Three strictly correlated electrons in a row of three model atoms

On a continuous line, the density ρ is a sum of normalized peaks, with weights 1 for exp(−2|x|), 1.1 for exp(−3|x − 2|) and 0.9 for exp(−2|x − 4|). Pairs at distance d repel with w = 1/d − 1/√(d² + 16). V is the least mean repulsion of any plan, a joint distribution of the three positions with density ρ.

Bounds on the repulsion are rounded outwards (lower ones down, upper ones up), but the terms of a sum to the nearest. Gaps come from the printed numbers.

Let N(x) be the mean number to the left of x. For falling, convex w, Seidl's plan is optimal (Colombo, De Pascale and Di Marino): draw t uniformly from (0, 1), and put the electrons where N(x) = t, t + 1 and t + 2. It keeps the count in every interval as steady as whole numbers allow. Here the electrons' territories meet at x = 1.17 and 2.51.

To bound its energy, cut t into K equal slices. Since w is convex, a pair's mean repulsion in a slice is at least w at its mean distance (Jensen), and at most the chord of w there, drawn across all distances that the positions' ranges allow (w at the least, if they are unbounded). For K = 5, with the chords from unrounded positions:
t | ranges of the positions | mean positions | repulsion ≥ | ≤
0 to 0.2 | −∞ to −0.46, 1.17 to 1.68, 2.51 to 3.30 | −0.959, 1.475, 2.871 | 0.1973 + 0.0805 + 0.4803 ≥ 0.758 | 1.170
0.2 to 0.4 | −0.46 to −0.11, 1.68 to 1.90, 3.30 to 3.80 | −0.266, 1.801, 3.589 | 0.2617 + 0.0794 + 0.3310 ≥ 0.672 | 0.709
0.4 to 0.6 | −0.11 to 0.11, 1.90 to 2.03, 3.80 to 4.06 | 0.00, 1.97, 3.94 | 0.2833 + 0.0757 + 0.2833 ≥ 0.642 | 0.653
0.6 to 0.8 | 0.11 to 0.44, 2.03 to 2.20, 4.06 to 4.41 | 0.259, 2.107, 4.214 | 0.3142 + 0.0751 + 0.2534 ≥ 0.642 | 0.662
0.8 to 1 | 0.44 to 1.17, 2.20 to 2.51, 4.41 to ∞ | 0.7676, 2.3302, 4.9063 | 0.40710 + 0.06788 + 0.17800 ≥ 0.652 | 0.907

Averaging over the slices, with the last upper bound standing for V in gap/V:
K | V ≥ | V ≤ | gap/V | time
1 | 0.641 | no bound | – | 0.01 s
2 | 0.660 | 1.421 | 112% | 0.01 s
5 | 0.6732 | 0.8202 | 22% | 0.02 s
20 | 0.6782 | 0.6919 | 2.0% | 0.07 s
100 | 0.67913 | 0.68023 | 0.16% | 0.3 s
500 | 0.679230 | 0.679341 | 0.016% | 2 s

The dual certificate is the Kantorovich potential u, whose slope at x is the leftward force from the other electrons when one is at x. With u(−∞) = 0, uncertified and from unrounded positions:
x | ρ | N(x) | the others | u′ | u
−1.5 | 0.050 | 0.025 | 1.3, 2.6 | 0.144 | 0.235
−1 | 0.14 | 0.068 | 1.4, 2.7 | 0.198 | 0.320
−0.5 | 0.37 | 0.184 | 1.7, 3.2 | 0.240 | 0.431
0 | 1.0 | 0.502 | 2.0, 3.9 | 0.277 | 0.560
0.5 | 0.39 | 0.823 | 2.2, 4.5 | 0.359 | 0.716
1 | 0.22 | 0.961 | 2.4, 5.2 | 0.510 | 0.930
1.5 | 0.42 | 1.101 | −0.8, 2.9 | 0.364 | 1.169
2 | 1.7 | 1.549 | 0.0, 4.0 | −0.013 | 1.238
2.5 | 0.42 | 1.996 | 1.2, 6.4 | −0.495 | 1.139
3 | 0.21 | 2.132 | −0.7, 1.6 | −0.521 | 0.844
3.5 | 0.35 | 2.259 | −0.3, 1.8 | −0.355 | 0.629
4 | 0.90 | 2.548 | 0.0, 2.0 | −0.269 | 0.475
4.5 | 0.33 | 2.834 | 0.5, 2.2 | −0.213 | 0.354
5 | 0.12 | 2.939 | 0.9, 2.4 | −0.160 | 0.262
5.5 | 0.045 | 2.978 | 1.1, 2.5 | −0.114 | 0.194

Moving the peaks, with their shapes fixed (K = 200):
centres | V ≥ | V ≤
0, 1, 2 | 1.68282 | 1.68357
0, 1.5, 3 | 1.03582 | 1.03636
0, 3, 6 | 0.33918 | 0.33946
0, 4, 8 | 0.19752 | 0.19776